Delsarte–Yudin and Cohn–Woo three-point bounds for 23 particles on the sphere S⁷ with the image-screened repulsion 1/r − 1/√(r² + 1.44)

N = 23 classical particles lie on the unit sphere in ℝ⁸, and r is the chord between two. The energy E sums 1/r − 1/√(r² + 1.44) over all 253 pairs, and E₀ is its minimum.

Bounds are rounded outwards (lower ones down, upper ones up). The percentages that pairs and triples leave or close come from the printed bounds, and shares of the slack are rounded so that they add up.

Write 1/r − 1/√(r² + 1.44) as f(t), with t = x·y = 1 − r²/2. The zonal polynomials of S⁷ are P₁ = t, P₂ = (8t² − 1)/7, P₃ = (10t³ − 3t)/7, P₄ = (40t⁴ − 20t² + 1)/21, … By the addition theorem, each structure factor S_k = 1 + (2/23) Σ_pairs P_k(t) is a sum of squares. For h = Σ c_k P_k,
E = 264.5 c₀ − 11.5 h(1) + Σ_pairs (f − h) + 11.5 Σ_(k≥1) c_k S_k,
so E₀ ≥ 264.5 c₀ − 11.5 h(1) if h ≤ f and c₁, c₂, … ≥ 0.

Where should h touch f? The uniform moments are ⟨t^j⟩ = 0, 1/8, 0, 3/80, … If S₁ to S_m vanished, a particle's 22 partners would have Σ t^j = 23⟨t^j⟩ − 1 = −1, 15/8, −1, −11/80, … up to j = m. Rule m, the Gauss or Radau quadrature for these sums, puts w partners at each root t of a polynomial. As f's derivatives are nonnegative, its Hermite interpolant there is an h ≤ f. Each has c_k ≥ 0, and proves E₀ ≥ 11.5 Σ w f. The last column is the rule's own 1 + Σ w P_(m+1)(t), which no real configuration can make negative. All entries are calculated from the unrounded t and w.
m | polynomial | t (w) | f(t) | lower bound | S_(m+1)
1 | 22t + 1 | −1/22 (22) | 0.1594 | 40.32 | −2.1
2 | (t + 1)(24t − 1) | −1 (1.84), 1/24 (20.16) | 0.07125, 0.1765 | 42.427 | −1.2
3 | 16t² + 8t − 1 | −0.604 (4.64), 0.104 (17.36) | 0.09451, 0.1907 | 43.112 | 1.4
At m = 4, the rule has a root outside (−1, 1). Rule 3 has S₅ = 1.7, S₆ = 0.61, S₇ = 0.76, S₈ = 1.2, S₉ = 1.1, and nothing negative up to k = 16, so by duality those degrees add nothing.

For an explicit h of degree 3, round the nodes to −0.6, −0.6, 0.1, 0.1 (doubled where h is tangent). Calculated unrounded and shown to 5 decimals, f's divided differences are
order 0: 0.09478, 0.09478, 0.1898, 0.1898
order 1: 0.07464, 0.13575, 0.24262
order 2: 0.08729, 0.15268
order 3: 0.09341
h = 0.09478 + 0.07464(t + 0.6) + 0.08729(t + 0.6)² + 0.09341(t + 0.6)²(t − 0.1)
= 0.16763 + 0.20181t + 0.19004t² + 0.09341t³
= 0.19138 + 0.22983 P₁ + 0.16628 P₂ + 0.06539 P₃.
Here f − h = (t + 0.6)²(t − 0.1)² f⁽⁴⁾(ξ)/24 ≥ 0, h(1) = 0.65288 and E₀ ≥ 43.11.

Could real particles follow rule 3? Call its shells A, B. The polynomials ℓ_a = Σ ℓ_ak P_k that are 1 on shell a and 0 on the others are 0.1464 − 1.4142 P₁, 0.8536 + 1.4142 P₁. Sums of their products would be uniform averages, so a pair in shell c, at t, would carry 23 Σ ℓ_ak ℓ_bk P_k(t)/n_k − ℓ_a(1)δ_bc − ℓ_b(1)δ_ac triangles with the other sides a and b, where n_k = 1, 8 counts harmonics. The table uses the unrounded t and ℓ.
ab on c | Gram determinant | count
AA on A | −0.533 | −0.442
AB on A | 0.336 | 4.078
BB on A | 0.601 | 13.286
AA on B | 0.336 | 1.089
AB on B | 0.601 | 3.547
BB on B | 0.97 | 12.817
The count is negative for AA on A. About one particle, each of its B partners would see others at azimuthal cosines −0.621 (×3.547), 0.094 (×12.817), so (from the unrounded values) their structure factors on S⁶ would start 0, 0, 0.24, 1.45, 1.63, 0.56.

For three distinct particles x, y, z let u = x·y, v = x·z, p = y·z − uv and q = (1 − u²)(1 − v²). The zonal polynomials of the azimuths about x become Q₀ = 1, Q₁ = p, Q₂ = (7p² − q)/6, Q₃ = (3p³ − pq)/2, Q₄ = (33p⁴ − 18p²q + q²)/16, Q₅ = (143p⁵ − 110p³q + 15pq²)/48, … Averaged over triples, M_k[i, j] = 21⟨u^i v^j Q_k⟩ + ⟨u^(i+j) (1 − u²)^k⟩ is positive semidefinite, by the same addition theorem, and the Gram determinant requires q ≥ p². A semidefinite program adds this up to total degree D, and interval arithmetic verifies its bound.
D | moments | nearest shells t (w) with w > 0.06, uncertified | lower bound | seconds
6 | 22 | −1 (0.2), −0.58 (4.4), −0.02 (3.3), 0.13 (14.2) | 43.149 | 0.09
8 | 40 | −0.68 (3.1), −0.19 (3.8), 0.12 (14.6), 0.39 (0.5) | 43.2553 | 0.4
10 | 66 | −0.67 (3.1), −0.47 (0.6), −0.01 (11.3), 0.21 (7) | 43.2665 | 2.0
12 | 101 | −0.65 (3.6), −0.13 (0.2), 0.0008 (11.6), 0.21 (6.6) | 43.2681 | 3.8
14 | 146 | −0.65 (3.7), 0 (11.7), 0.21 (6.6) | 43.2682 | 5.1
16 | 203 | −0.65 (3.7), 0 (11.7), 0.21 (6.6) | no gain | 8.2

The best of 1000 numerical descents has, numerically, 5 kinds of site (8 + 6 + 4 + 3 + 2), with t from −0.803 to 0.304. Its verified energy gives 43.2682 ≤ E₀ ≤ 43.3248. Random positions average 51.644, so the correlation energy (the amount that the upper bound saves) is 8.319. Pairs alone leave 2.6% of the correlation energy. Triples close 17.4% of that at D = 6, 67.3% at D = 8, 72.6% at D = 10, 73.4% at D = 12, 73.4% at D = 14 and 73.4% at D = 16, leaving 0.68%.

At D = 8 the gain over pairs (uncertified) falls to 56% without M₀, 26% without M₁ and 59% without M₂. It stays above 95% without any one of q ≥ p², M₃ and M₄. At D = 14, S₁ to S₅ are 0, 0.00091, 0.046, 1.6, 1.4 in the relaxed optimum (where 0 means under 10⁻⁴) and 8.8×10⁻⁸, 0.0031, 0.065, 1.7, 1.2 in the trial. On the trial, the certificate's slack comes from penalized triangles (64%), M₁ (12%), pairs off the contacts (11%), M₂ (10%) and smaller terms (3%). No pair's slack can exceed the gap, so interval bounds on it show that a ground state has every r ≥ 0.41.